A donor and its image at an impenetrable interface

Let r₁ and r₂ be the distances from z = −0.5 and z = 0.5 on the axis. An electron is kept to z > 0, with ψ = 0 on the boundary and H = −½∇² − 0.8/r₁ − 1/r₂ (its own image is neglected), in effective atomic units. Enclose E, the lowest level with L_z = 0, in the 3D continuum.

Bounds are rounded outwards (lower ones down, upper ones up), as are the least and greatest ratios before they are added. Gaps come from the printed numbers.

Removing the wall and merging the charges gives E ≥ −81/50. Dropping the image and moving the wall up to the nucleus instead gives E ≤ −1/8.

With ξ, η = (r₁ ± r₂) and ψ = f(ξ)g(η), 2r₁r₂(H − ε)ψ/ψ = α(ξ) + β(η), where
  αf = (1 − ξ²)f″ − 2ξf′ − (½εξ² + 1.8ξ)f,
  βg = (η² − 1)g″ + 2ηg′ + (½εη² − 0.2η)g.
For positive f and g that vanish at the wall, min α + min β ≥ 0 proves E ≥ ε, and max α + max β ≤ 0 proves E ≤ ε, since (H − ε)ψ/ψ then has one sign (Barta). Write ε = −p²/0.5. Put t = (ξ − 1)/(ξ + 1) in f and η = 1 − t in g, with derivatives in t from now on. The form f = e^(−pξ)(ξ + 1)^σ u(t), with σ = 0.9/p − 1, keeps α bounded. When a quotient's numerator and denominator are expanded in t^j(1 − t)^(n − j), it is a weighted mean of the ratios of their coefficients.

At p = 0.492:
  1681αu = −(1681t − 3362t² + 1681t³)u″ − (1681 − 3882.208t − 1107t²)u′ − (2358.786416 + 1156t)u,
  u = 11 + 3t,
  α = (−30989.650576 − 8145.735248t − 147t²)/[1681(11 + 3t)],
  with ratios −30989.650576/18491 ≈ −1.6759, −70125.0364/42025 ≈ −1.6687, −39282.385824/23534 ≈ −1.6692.
  βg = −(2t − t²)g″ − (2 − 2t)g′ − (0.442064 − 0.684128t + 0.242064t²)g, and a finite β needs g″(1) = 0,
  g = (1 − t)(25 − 2t + t²) = 25 − 27t + 3t² − t³,
  β = (42.9484 − 6.012672t + 4.13808t² + 1.168256t³ − 0.242064t⁴)/(25 − 2t + t²),
  with ratios 42.9484/25 ≈ 1.7179, 165.780928/98 ≈ 1.6916, 243.790464/145 ≈ 1.6813, 163.2/96 ≈ 1.7000, 42/24 ≈ 1.7500.
Since −1.676 + 1.681 > 0, E ≥ −0.4842.

At p = 0.486:
  729αu = −(729t − 1458t² + 729t³)u″ − (729 − 1633.176t − 513t²)u′ − (1052.425116 + 529t)u,
  u = 7 + 2t,
  α = (−8824.975812 − 2541.498232t − 32t²)/[729(7 + 2t)],
  with ratios −8824.975812/5103 ≈ −1.7294, −20191.449856/11664 ≈ −1.7311, −11398.474044/6561 ≈ −1.7373.
  βg = −(2t − t²)g″ − (2 − 2t)g′ − (0.436196 − 0.672392t + 0.236196t²)g,
  g = (1 − t)(107 − 7t + 2t² + t³) = 107 − 114t + 9t² − t³ − t⁴,
  β = (181.327028 + 2.999316t − 30.852108t² + 22.56196t³ + 0.2t⁴ − 0.236196t⁵)/(107 − 7t + 2t² + t³),
  with ratios 181.327028/107 ≈ 1.6946, 909.634456/528 ≈ 1.7228, 1794.415436/1044 ≈ 1.7188, 1761.271812/1035 ≈ 1.7017, 871.4/515 ≈ 1.6920, 176/103 ≈ 1.7087.
Since −1.729 + 1.723 < 0, E ≤ −0.4723.

Polynomials fitted to flatten α and β do better, and are checked exactly. Numerical solutions guide the fits and each ε. The ranges are taken at ε ≈ E, and gaps are relative to the free level's binding 1/2 for charge 1.
degree | range of α | range of β | lower | upper | relative gap | seconds
2 | 8.0e-5 | 0.44 | −0.514 | −0.417 | 0.19 | 0.1
3 | 8.2e-6 | 0.048 | −0.482 | −0.471 | 0.022 | 0.1
4 | 1.1e-6 | 0.013 | −0.4788 | −0.4759 | 0.0058 | 0.1
6 | 3.7e-8 | 4.6e-4 | −0.477449 | −0.477351 | 2.0e-4 | 0.1
8 | 1.9e-9 | 1.7e-5 | −0.4774031 | −0.4773995 | 7.2e-6 | 0.1
11 | 3.9e-11 | 1.1e-7 | −0.477401343 | −0.477401319 | 4.8e-8 | 0.2
α and β approach the separation constants −1.706 and 1.706 (uncertified).

Varying the nucleus's z:
nucleus's z | lower | upper
0.35 | −0.44448 | −0.44447
0.45 | −0.46558 | −0.46557
0.5 | −0.47741 | −0.47740
0.7 | −0.52811 | −0.52810